Three-index conditions on a few orbitals: the H₆²⁺ octahedron at 2.5 Å, (4e, 6o)

The 6 protons form an octahedron, whose edges all have the length 2.5 Å. H is the Coulomb Hamiltonian of 4 electrons in all 6 orbitals of STO-6G, taken as natural orbitals of the lowest ¹B₁g. This finite model is defined by its integrals in double precision, and its lower bounds say nothing about the continuum.

Orbitals (D2h labels; main atomic weights):
1 (ag): σ; H1/H2/H3/H4 1s 68%, H5/H6 1s 32%
2 (b₂u): nonbonding; H2/H4 1s 100%
3 (b₃u): nonbonding; H1/H3 1s 100%
4 (ag): σ*
5 (b₁u): nonbonding; H5/H6 1s 100%
6 (ag): σ*; H5/H6 1s 68%, H1/H2/H3/H4 1s 32%

The determinant Φ with occupations |200020⟩ lies at −1.3317 hartree. E is H's lowest singlet eigenvalue, in millihartree (mEh) from there, and −E will be called the correlation energy. On which orbitals must T1 and T2′ be imposed to mend the DQG lower bound?

Energy bounds are rounded outwards (lower ones down, upper ones up). The gaps and percentages that follow come from the printed numbers.

⟨H⟩ is linear in the one- and two-electron density matrices (the moments), so its minimum under conditions that every state obeys is a lower bound, here certified in interval arithmetic. The minimizing moments are called the optimum. With annihilators a, occupations n = a†a and their total N, ⟨B†B⟩ ≥ 0 for any linear combination B of monomials aa (D), a†a† (Q) or a†a (G). For aaa (T1) or a†aa (T2), the three-electron terms cancel in ⟨B†B + BB†⟩ ≥ 0. T2′ is ⟨B†B + CC†⟩ ≥ 0, where C is of type a†aa and B adds single annihilators to it. The moments are spin-invariant, and obey the sum rules ⟨X(N − 4)⟩ = ⟨XS_z⟩ = 0 for X = 1 or a†a.

Full CI (10 ¹B₁g functions) gives a state Ψ with the leading weights |211000⟩ 0.6907, |111100⟩ 0.1865, |011200⟩ 0.0975, |011020⟩ 0.0222, |011002⟩ 0.0024, |011101⟩ 0.0006 and occupations 1.568, 1.000, 1.000, 0.382, 0.044, 0.006. By symmetry Φ has no weight in it, so the correlation energy here includes a change of configuration. Another singlet has practically the same energy, so an optimum may resemble a mixture of states more than Ψ. Ψ proves E ≤ −462.63 and is numerically exact, so a lower bound's gap to that is its own slack. DQG gives E ≥ −484.8 in 0.04 s, a gap of 22.17 mEh, or 4.8% of the correlation energy.

Restricted to k orbitals, T1 and T2′ are matrices with one row for each operator, or k(2k² − k + 1) spin-adapted rows. The DQG optimum, with (uncertified) occupations 1.636, 0.678, 0.678, 0.165, 0.678, 0.165, violates them by over 10⁻⁵ on 2 of the 15 pairs, 9 of the 20 triples and 14 of the 15 quadruples of orbitals. An eigenvalue is the least value of a condition's mean square over B with coefficients of norm 1. Each line below adds the conditions on one of the most violated sets to DQG, or on all sets of a size at once, as separate matrices.
orbitals | rows | lowest eigenvalue | E ≥ | DQG gap closed
{1,6} | 14 | −0.012 | −484.7 | 0.5%
{1,4} | 14 | −0.012 | −484.7 | 0.5%
{1,4,6} | 48 | −0.024 | −484.4 | 1.8%
{1,5,6} | 48 | −0.017 | −483.7 | 5.0%
{1,4,5} | 48 | −0.014 | −484.7 | 0.5%
{1,2,3,5} | 116 | −0.029 | −483.9 | 4.1%
{1,2,4,6} | 116 | −0.026 | −483.2 | 7.2%
{1,3,4,6} | 116 | −0.026 | −483.2 | 7.2%
{1,4,5,6} | 116 | −0.026 | −483.2 | 7.2%
all pairs | 210 | – | −484.7 | 0.5%
all triples | 960 | – | −483.5 | 5.9%
all quadruples | 1740 | – | −480.18 | 21%

Now grow the best of those quadruples, 1 [σ], 4 [σ*], 5 [nonbonding] and 6 [σ*], by adding each time the orbital that exposes the lowest eigenvalue. The DQG optimum violates T2′ on the set. Take B₁ = a†₆↓a₅↑a₁↑ and B₂ = a†₆↓a₆↑a₅↑ (braces are anticommutators).
rounded mean of | Ψ | DQG
{B₁†, B₁} = n₁↑n₅↑(1−n₆↓) + (1−n₁↑)(1−n₅↑)n₆↓ = n₆↓ + n₁↑n₅↑ − n₁↑n₆↓ − n₅↑n₆↓ | 0.003 | 0.239
{B₂†, B₂} = n₅↑n₆↑(1−n₆↓) + (1−n₅↑)(1−n₆↑)n₆↓ | 0.000 | 0.004
{B₁†, B₂} = −[n₅↑(1−n₆↓) − (1−n₅↑)n₆↓]a†₁↑a₆↑ = −(n₅↑ − n₆↓)a†₁↑a₆↑ | 0.000 | 0.061
In the last column the cross term's size exceeds the Cauchy–Schwarz limit √(0.239×0.004) = 0.031. For B = B₁ − 3B₂, ⟨B†B + BB†⟩ = 0.239 + 9×0.004 − 6×0.061 = −0.091, against 0.003 in Ψ. With 116 rows on {1,4,5,6} (0.09 s), E ≥ −483.2: 7.2% of the DQG gap is closed.

Adding orbital 2 or 3 would expose an eigenvalue of −0.036 or −0.036, so 2 [nonbonding] is next. The previous optimum violates T1 on the enlarged set. Take B₁ = a₆↓a₆↑a₄↑, B₂ = a₄↑a₂↓a₂↑, B₃ = a₅↓a₅↑a₄↑ and B₄ = a₄↑a₁↓a₁↑.
rounded mean of | Ψ | optimum
{B₁†, B₁} = n₄↑n₆↑n₆↓ + (1−n₄↑)(1−n₆↑)(1−n₆↓) = 1 − n₄↑ − n₆↑ − n₆↓ + n₄↑n₆↑ + n₄↑n₆↓ + n₆↑n₆↓ | 0.8061 | 0.7723
{B₂†, B₂} = n₂↑n₂↓n₄↑ + (1−n₂↑)(1−n₂↓)(1−n₄↑) | 0.0000 | 0.3517
{B₃†, B₃} = n₄↑n₅↑n₅↓ + (1−n₄↑)(1−n₅↑)(1−n₅↓) | 0.7867 | 0.2591
{B₄†, B₄} = n₁↑n₁↓n₄↑ + (1−n₁↑)(1−n₁↓)(1−n₄↑) | 0.0249 | 0.0717
{B₁†, B₂} = [n₄↑ + (1−n₄↑)]a†₆↑a†₆↓a₂↓a₂↑ = a†₆↑a†₆↓a₂↓a₂↑ | 0.0000 | 0.0104
{B₁†, B₃} = [n₄↑ + (1−n₄↑)]a†₆↑a†₆↓a₅↓a₅↑ = a†₆↑a†₆↓a₅↓a₅↑ | 0.0074 | 0.0031
{B₁†, B₄} = [n₄↑ + (1−n₄↑)]a†₆↑a†₆↓a₁↓a₁↑ = a†₆↑a†₆↓a₁↓a₁↑ | −0.0410 | −0.1125
{B₂†, B₃} = [n₄↑ + (1−n₄↑)]a†₂↑a†₂↓a₅↓a₅↑ = a†₂↑a†₂↓a₅↓a₅↑ | 0.0000 | 0.0121
{B₂†, B₄} = [n₄↑ + (1−n₄↑)]a†₂↑a†₂↓a₁↓a₁↑ = a†₂↑a†₂↓a₁↓a₁↑ | 0.0000 | −0.0946
{B₃†, B₄} = [n₄↑ + (1−n₄↑)]a†₅↑a†₅↓a₁↓a₁↑ = a†₅↑a†₅↓a₁↓a₁↑ | −0.1239 | −0.0959
For B = B₁ + 2B₂ + 3B₃ + 8B₄, the last column gives ⟨B†B + BB†⟩ = 0.7723 + 4×0.3517 + 9×0.2591 + 64×0.0717 + 4×0.0104 + 6×0.0031 − 16×0.1125 + 12×0.0121 − 32×0.0946 − 48×0.0959 = −0.1252, against 2.9212 in Ψ.
The previous optimum violates T2′ on the enlarged set. Take B₁ = a†₆↓a₂↓a₂↑ and B₂ = a†₄↓a₂↓a₂↑.
rounded mean of | Ψ | optimum
{B₁†, B₁} = n₂↑n₂↓(1−n₆↓) + (1−n₂↑)(1−n₂↓)n₆↓ = n₆↓ + n₂↑n₂↓ − n₂↑n₆↓ − n₂↓n₆↓ | 0.000 | 0.075
{B₂†, B₂} = n₂↑n₂↓(1−n₄↓) + (1−n₂↑)(1−n₂↓)n₄↓ | 0.000 | 0.022
{B₁†, B₂} = −[n₂↑n₂↓ − (1−n₂↑)(1−n₂↓)]a†₄↓a₆↓ = (1 − n₂↑ − n₂↓)a†₄↓a₆↓ | 0.000 | −0.045
In the last column the cross term's size exceeds the Cauchy–Schwarz limit √(0.075×0.022) = 0.041. For B = B₁ + 2B₂, ⟨B†B + BB†⟩ = 0.075 + 4×0.022 − 4×0.045 = −0.017, against 0.000 in Ψ. With 230 rows on {1,2,4,5,6} (0.1 s), E ≥ −474.97: 44% of the DQG gap is closed.

Orbital 3 [nonbonding] comes last. The previous optimum violates T1 on the enlarged set. Take B₁ = a₆↑a₄↓a₄↑, B₂ = a₆↑a₂↓a₂↑, B₃ = a₆↑a₃↓a₃↑ and B₄ = a₆↑a₁↓a₁↑.
rounded mean of | Ψ | optimum
{B₁†, B₁} = n₄↑n₄↓n₆↑ + (1−n₄↑)(1−n₄↓)(1−n₆↑) = 1 − n₄↑ − n₄↓ − n₆↑ + n₄↑n₄↓ + n₄↑n₆↑ + n₄↓n₆↑ | 0.7129 | 0.7619
{B₂†, B₂} = n₂↑n₂↓n₆↑ + (1−n₂↑)(1−n₂↓)(1−n₆↑) | 0.0000 | 0.3542
{B₃†, B₃} = n₃↑n₃↓n₆↑ + (1−n₃↑)(1−n₃↓)(1−n₆↑) | 0.0000 | 0.2406
{B₄†, B₄} = n₁↑n₁↓n₆↑ + (1−n₁↑)(1−n₁↓)(1−n₆↑) | 0.1200 | 0.0716
{B₁†, B₂} = [n₆↑ + (1−n₆↑)]a†₄↑a†₄↓a₂↓a₂↑ = a†₄↑a†₄↓a₂↓a₂↑ | 0.0000 | 0.0019
{B₁†, B₃} = [n₆↑ + (1−n₆↑)]a†₄↑a†₄↓a₃↓a₃↑ = a†₄↑a†₄↓a₃↓a₃↑ | 0.0000 | −0.0106
{B₁†, B₄} = [n₆↑ + (1−n₆↑)]a†₄↑a†₄↓a₁↓a₁↑ = a†₄↑a†₄↓a₁↓a₁↑ | −0.2595 | −0.1149
{B₂†, B₃} = [n₆↑ + (1−n₆↑)]a†₂↑a†₂↓a₃↓a₃↑ = a†₂↑a†₂↓a₃↓a₃↑ | 0.0000 | 0.0090
{B₂†, B₄} = [n₆↑ + (1−n₆↑)]a†₂↑a†₂↓a₁↓a₁↑ = a†₂↑a†₂↓a₁↓a₁↑ | 0.0000 | −0.0885
{B₃†, B₄} = [n₆↑ + (1−n₆↑)]a†₃↑a†₃↓a₁↓a₁↑ = a†₃↑a†₃↓a₁↓a₁↑ | 0.0000 | −0.0972
For B = B₁ + B₂ + 2B₃ + 5B₄, the last column gives ⟨B†B + BB†⟩ = 0.7619 + 0.3542 + 4×0.2406 + 25×0.0716 + 2×0.0019 − 4×0.0106 − 10×0.1149 + 4×0.0090 − 10×0.0885 − 20×0.0972 = −0.1121, against 1.1179 in Ψ.
The previous optimum violates T2′ on the enlarged set. Take B₁ = a†₁↓a₄↑a₃↑, B₂ = a†₁↓a₃↑a₁↑ and B₃ = a†₃↓a₄↑a₁↑.
rounded mean of | Ψ | optimum
{B₁†, B₁} = (1−n₁↓)n₃↑n₄↑ + n₁↓(1−n₃↑)(1−n₄↑) = n₁↓ − n₁↓n₃↑ − n₁↓n₄↑ + n₃↑n₄↑ | 0.394 | 0.456
{B₂†, B₂} = n₁↑(1−n₁↓)n₃↑ + (1−n₁↑)n₁↓(1−n₃↑) | 0.031 | 0.049
{B₃†, B₃} = n₁↑(1−n₃↓)n₄↑ + (1−n₁↑)n₃↓(1−n₄↑) | 0.012 | 0.023
{B₁†, B₂} = −[(1−n₁↓)n₃↑ − n₁↓(1−n₃↑)]a†₄↑a₁↑ = (n₁↓ − n₃↑)a†₄↑a₁↑ | 0.101 | 0.029
{B₁†, B₃} = −[n₄↑ + (1−n₄↑)]a†₃↑a†₃↓a₁↓a₁↑ = −a†₃↑a†₃↓a₁↓a₁↑ | 0.000 | 0.097
{B₂†, B₃} = [n₁↑ + (1−n₁↑)]a†₃↑a†₃↓a₄↑a₁↓ = a†₃↑a†₃↓a₄↑a₁↓ | 0.000 | −0.016
For B = B₁ − 2B₂ − 4B₃, the last column gives ⟨B†B + BB†⟩ = 0.456 + 4×0.049 + 16×0.023 − 4×0.029 − 8×0.097 − 16×0.016 = −0.128, against 0.306 in Ψ. With 402 rows on {1,2,3,4,5,6} (0.2 s), E ≥ −464.94: 90% of the DQG gap is closed, and 2.31 mEh (0.50% of the correlation energy) is left.

Leaving one orbital out loses part of the full gain, from DQG to T1 and T2′ on all orbitals:
orbital | occupation in Ψ | E ≥ | share of the full gain lost
1 [σ] | 1.568 | −484.2 | 97%
2 [nonbonding] | 1.000 | −474.97 | 51%
3 [nonbonding] | 1.000 | −474.97 | 51%
4 [σ*] | 0.382 | −481.07 | 81%
5 [nonbonding] | 0.044 | −474.97 | 51%
6 [σ*] | 0.006 | −482.16 | 87%